Ground state of 11 particles with the logarithmic repulsion −ln r in a 2D Mexican-hat trap

11 identical classical particles move in 2 dimensions, each with the energy U = ρ⁴/4 − ρ²/2 at distance ρ from the centre. Each of the 55 pairs adds v = −ln r, with r the straight-line distance. Enclose the lowest energy E₀ over all configurations.

Bounds are rounded outwards (lower ones down, upper ones up). Gaps come from the printed bounds.

The tangent in r² at r = 2.48 gives v ≥ −0.40826 − 0.081296r² (rounded outwards). As Σ_pairs r² ≤ 11 Σρ², each particle is left with U − 0.894256ρ² ≥ −1.944, and E₀ ≥ −43.84. A regular 11-gon at ρ = 1.67 has the distances 0.941, 1.806, 2.524, 3.038, 3.306. Unrounded, they give v = 0.06082623, −0.5909707, −0.9259256, −1.111256, −1.195740, with U = 0.5500408, so E₀ ≤ −35.3432.

The best of 600 numerical descents (11 mirror lines), with its particles grouped by ρ, and with distances and energies from the unrounded positions:
particles | ρ | azimuths φ (°) | nearest r | ΣU | Σv within
11 | 1.671 | 0 33 65 98 131 164 196 229 262 295 327 | 0.941 | 6.0740 | −41.4173
The total, verified and rounded up, gives E₀ ≤ −35.3433.

Let K(x, x′) = Σ_m K_m(ρ, ρ′) cos m(φ − φ′). If each K_m is a positive semidefinite form in a few functions of ρ, then Σ_ij K, with i = j included, is a sum of squares. Subtracting it and sharing the one-body terms among the pairs gives E₀ ≥ 55 min [v − 2K(x, x′) + W(x) + W(x′)] with W = [U − K(x, x)]/10. With functions adapted to the trial configuration above, a semidefinite program picks K at sampled positions, and the minimum is then bounded rigorously on small cells, and far out by the growth of U. Its dual, the relaxed optimum, is a pair distribution that no configuration need have. The table gives its (uncertified) particle count and mean ρ. Gaps are relative to 11a|v′(a)| = 11.0, with a = 0.941 the median nearest distance.
functions for m = 0, 1, … | relaxed optimum | lower bound | gap | seconds
3 1 1 | 11 at 1.68 | −39.23 | 35% | 4.3
3 2 1 1 1 1 | 11 at 1.67 | −35.787 | 4.0% | 5.3
5 3 2 2 2 1 1 1 | 11 at 1.67 | −35.4140 | 0.64% | 7.9
6 4 4 3 3 3 2 2 2 1 1 1 | 11 at 1.67 | −35.3449 | 0.015% | 9.7

A harmonic costs nothing on a thin ring where its own sum vanishes. On the trial's largest row, the unrounded angles give Σ_ij cos m(φ − φ′) = 0, 0, 0, 0, 0, 0, 0, 0, 0, 0, 121 for m = 1 to 11. Most of the best kernel's gap of 0.0016 is lost in passing from sampled positions to whole cells.

In all, −35.3449 ≤ E₀ ≤ −35.3433, a gap of 0.015% against the tangent's 77%.